Frustration among twelve commuting Pauli strings on five qubits

Each site has a spin ½ with Pauli matrices X, Y, Z, and a string is a product of these. Using the relations among its commuting terms, find the lowest eigenvalue E₀ of
  (a) H = −2X₂Y₃ + 5Y₄X₅ − 4X₁Y₂Z₃ − 4Z₁X₂Y₄ − 5Z₁Y₃Y₄ − 3Z₁Y₃X₅ − 5X₁X₄Z₅ + 5Y₁Y₃X₄Y₅ − 3X₂Y₃Y₄X₅ + 4Y₂Z₃X₄Z₅ − 4Z₂X₃Z₄Y₅ − 2Z₂X₃X₄Z₅
  (b) H = −2Y₂Y₃ − 3Y₄X₅ − 2X₁Z₂X₃ − X₁X₂Z₃ + Z₁Y₂X₅ − Z₁Y₃X₅ − 2Y₁X₂X₃Y₄ + 3Y₁Z₂Z₃Y₄ + 2Y₁Y₃Z₄Z₅ + 2Z₂X₃X₄Z₅ − 3Z₂X₃Z₄Y₅ − 3X₁Y₂Y₃X₄Z₅
  (c) H = −X₂Y₃ + Y₄Y₅ − Z₁Z₂Z₃ − X₁X₂Y₄ − X₁Y₃Y₄ − Z₁X₄X₅ + Z₁Z₄Z₅ + Y₁X₂X₄Z₅ + Y₁Y₃Z₄X₅ − Z₂Z₃Z₄Z₅ + Y₂X₃Z₄Z₅ + Z₂Z₃X₄X₅

(a) Give each string the sign that H favours: g₁ = X₂Y₃, g₂ = −Y₄X₅, g₃ = X₁Y₂Z₃, g₄ = Z₁X₂Y₄, g₅ = Z₁Y₃Y₄, g₆ = Z₁Y₃X₅, g₇ = X₁X₄Z₅, g₈ = −Y₁Y₃X₄Y₅, g₉ = X₂Y₃Y₄X₅, g₁₀ = −Y₂Z₃X₄Z₅, g₁₁ = Z₂X₃Z₄Y₅, g₁₂ = Z₂X₃X₄Z₅. With the projectors uₖ = (1 − gₖ)/2,
  H = −46 + 4u₁ + 10u₂ + 8u₃ + 8u₄ + 10u₅ + 6u₆ + 10u₇ + 10u₈ + 6u₉ + 8u₁₀ + 8u₁₁ + 4u₁₂.

Where a product is −1, at least one factor is −1. Among the frustrated products are
  g₁g₂g₉ = (−X₂Y₃Y₄X₅)(X₂Y₃Y₄X₅) = −1, so u₁ + u₂ + u₉ ≥ 1
  g₂g₅g₆ = (−Z₁Y₃X₅)(Z₁Y₃X₅) = −1, so u₂ + u₅ + u₆ ≥ 1
  g₃g₇g₁₀ = (Y₂Z₃X₄Z₅)(−Y₂Z₃X₄Z₅) = −1, so u₃ + u₇ + u₁₀ ≥ 1
  g₉g₁₀g₁₁ = (−Z₂X₃Z₄Y₅)(Z₂X₃Z₄Y₅) = −1, so u₉ + u₁₀ + u₁₁ ≥ 1
  g₃g₄g₈g₁₁ = (−Y₁Z₂Z₃Y₄)(−Y₁Y₃X₄Y₅)(Z₂X₃Z₄Y₅) = (−Z₂X₃Z₄Y₅)(Z₂X₃Z₄Y₅) = −1, so u₃ + u₄ + u₈ + u₁₁ ≥ 1
With weights 4, 6, 6, 2 and 2 they add up to 4u₁ + 10u₂ + 8u₃ + 2u₄ + 6u₅ + 6u₆ + 6u₇ + 2u₈ + 6u₉ + 8u₁₀ + 4u₁₁ ≥ 20. No coefficient exceeds H's, so E₀ ≥ −46 + 20 = −26.

The strings g₁, g₂, g₃, g₄ and g₇ are independent, so some state has g₁ = g₂ = g₄ = g₇ = 1, g₃ = −1. In it
  g₅ = g₁g₄ = 1
  g₆ = −g₁g₂g₄ = −1
  g₈ = g₁g₂g₄g₇ = 1
  g₉ = −g₁g₂ = −1
  g₁₀ = −g₃g₇ = 1
  g₁₁ = −g₁g₂g₃g₇ = 1
  g₁₂ = −g₁g₃g₇ = 1
It pays for g₃, g₆ and g₉, and has energy −46 + 8 + 6 + 6 = −26. The bounds meet, so E₀ = −26.

(b) Let g₁ = Y₂Y₃, g₂ = Y₄X₅, g₃ = X₁Z₂X₃, g₄ = X₁X₂Z₃, g₅ = −Z₁Y₂X₅, g₆ = Z₁Y₃X₅, g₇ = Y₁X₂X₃Y₄, g₈ = −Y₁Z₂Z₃Y₄, g₉ = −Y₁Y₃Z₄Z₅, g₁₀ = −Z₂X₃X₄Z₅, g₁₁ = Z₂X₃Z₄Y₅, g₁₂ = X₁Y₂Y₃X₄Z₅. Then
  H = −25 + 4u₁ + 6u₂ + 4u₃ + 2u₄ + 2u₅ + 2u₆ + 4u₇ + 6u₈ + 4u₉ + 4u₁₀ + 6u₁₁ + 6u₁₂.

Among the frustrated products are
  g₁g₅g₆ = (−Z₁Y₃X₅)(Z₁Y₃X₅) = −1, so u₁ + u₅ + u₆ ≥ 1
  g₄g₁₀g₁₂ = (−X₁Y₂Y₃X₄Z₅)(X₁Y₂Y₃X₄Z₅) = −1, so u₄ + u₁₀ + u₁₂ ≥ 1
  g₁g₃g₁₀g₁₂ = (X₁X₂Z₃)(−Z₂X₃X₄Z₅)(X₁Y₂Y₃X₄Z₅) = (−X₁Y₂Y₃X₄Z₅)(X₁Y₂Y₃X₄Z₅) = −1, so u₁ + u₃ + u₁₀ + u₁₂ ≥ 1
  g₂g₃g₆g₈ = (X₁Z₂X₃Y₄X₅)(Z₁Y₃X₅)(−Y₁Z₂Z₃Y₄) = (Y₁Z₂Z₃Y₄)(−Y₁Z₂Z₃Y₄) = −1, so u₂ + u₃ + u₆ + u₈ ≥ 1
  g₂g₈g₉g₁₁ = (−Y₁Z₂Z₃X₅)(−Y₁Y₃Z₄Z₅)(Z₂X₃Z₄Y₅) = (−Z₂X₃Z₄Y₅)(Z₂X₃Z₄Y₅) = −1, so u₂ + u₈ + u₉ + u₁₁ ≥ 1
  g₅g₈g₁₁g₁₂ = (X₁X₂Z₃Y₄X₅)(Z₂X₃Z₄Y₅)(X₁Y₂Y₃X₄Z₅) = (−X₁Y₂Y₃X₄Z₅)(X₁Y₂Y₃X₄Z₅) = −1, so u₅ + u₈ + u₁₁ + u₁₂ ≥ 1
  g₁g₂g₃g₁₁g₁₂ = (Y₂Y₃Y₄X₅)(X₁Z₂X₃)(Z₂X₃Z₄Y₅)(X₁Y₂Y₃X₄Z₅) = (X₁X₂Z₃Y₄X₅)(Z₂X₃Z₄Y₅)(X₁Y₂Y₃X₄Z₅) = (−X₁Y₂Y₃X₄Z₅)(X₁Y₂Y₃X₄Z₅) = −1, so u₁ + u₂ + u₃ + u₁₁ + u₁₂ ≥ 1
With weights 1, 2, 2, 1, 4, 1 and 1 they add up to 4u₁ + 6u₂ + 4u₃ + 2u₄ + 2u₅ + 2u₆ + 6u₈ + 4u₉ + 4u₁₀ + 6u₁₁ + 6u₁₂ ≥ 12, so E₀ ≥ −25 + 12 = −13.

The strings g₁, g₂, g₃, g₅ and g₉ are independent, so some state has g₁ = g₂ = g₃ = g₅ = g₉ = 1. In it
  g₄ = g₁g₃ = 1
  g₆ = −g₁g₅ = −1
  g₇ = g₂g₃g₅ = 1
  g₈ = g₁g₂g₃g₅ = 1
  g₁₀ = −g₁g₂g₃g₅g₉ = −1
  g₁₁ = −g₁g₃g₅g₉ = −1
  g₁₂ = g₂g₅g₉ = 1
It pays for g₆, g₁₀ and g₁₁, and has energy −25 + 2 + 4 + 6 = −13. The bounds meet, so E₀ = −13.

(c) Let g₁ = X₂Y₃, g₂ = −Y₄Y₅, g₃ = Z₁Z₂Z₃, g₄ = X₁X₂Y₄, g₅ = X₁Y₃Y₄, g₆ = Z₁X₄X₅, g₇ = −Z₁Z₄Z₅, g₈ = −Y₁X₂X₄Z₅, g₉ = −Y₁Y₃Z₄X₅, g₁₀ = Z₂Z₃Z₄Z₅, g₁₁ = −Y₂X₃Z₄Z₅, g₁₂ = −Z₂Z₃X₄X₅. Then
  H = −12 + 2u₁ + 2u₂ + 2u₃ + 2u₄ + 2u₅ + 2u₆ + 2u₇ + 2u₈ + 2u₉ + 2u₁₀ + 2u₁₁ + 2u₁₂.

Among the frustrated products are
  g₁g₁₀g₁₁ = (Y₂X₃Z₄Z₅)(−Y₂X₃Z₄Z₅) = −1, so u₁ + u₁₀ + u₁₁ ≥ 1
  g₂g₆g₇ = (Z₁Z₄Z₅)(−Z₁Z₄Z₅) = −1, so u₂ + u₆ + u₇ ≥ 1
  g₃g₆g₁₂ = (Z₂Z₃X₄X₅)(−Z₂Z₃X₄X₅) = −1, so u₃ + u₆ + u₁₂ ≥ 1
  g₃g₇g₁₀ = (−Z₂Z₃Z₄Z₅)(Z₂Z₃Z₄Z₅) = −1, so u₃ + u₇ + u₁₀ ≥ 1
  g₁g₂g₈g₉ = (−X₂Y₃Y₄Y₅)(−Y₁X₂X₄Z₅)(−Y₁Y₃Z₄X₅) = (Y₁Y₃Z₄X₅)(−Y₁Y₃Z₄X₅) = −1, so u₁ + u₂ + u₈ + u₉ ≥ 1
  g₈g₉g₁₁g₁₂ = (X₂Y₃Y₄Y₅)(−Y₂X₃Z₄Z₅)(−Z₂Z₃X₄X₅) = (Z₂Z₃X₄X₅)(−Z₂Z₃X₄X₅) = −1, so u₈ + u₉ + u₁₁ + u₁₂ ≥ 1
With weights 1, 1, 1, 1, 1 and 1 they add up to 2u₁ + 2u₂ + 2u₃ + 2u₆ + 2u₇ + 2u₈ + 2u₉ + 2u₁₀ + 2u₁₁ + 2u₁₂ ≥ 6, so E₀ ≥ −12 + 6 = −6.

The strings g₁, g₂, g₃, g₄ and g₆ are independent, so some state has g₁ = g₂ = g₃ = g₄ = 1, g₆ = −1. In it
  g₅ = g₁g₄ = 1
  g₇ = −g₂g₆ = 1
  g₈ = −g₂g₄g₆ = 1
  g₉ = g₁g₄g₆ = −1
  g₁₀ = g₂g₃g₆ = −1
  g₁₁ = −g₁g₂g₃g₆ = 1
  g₁₂ = −g₃g₆ = 1
It pays for g₆, g₉ and g₁₀, and has energy −12 + 2 + 2 + 2 = −6. The bounds meet, so E₀ = −6.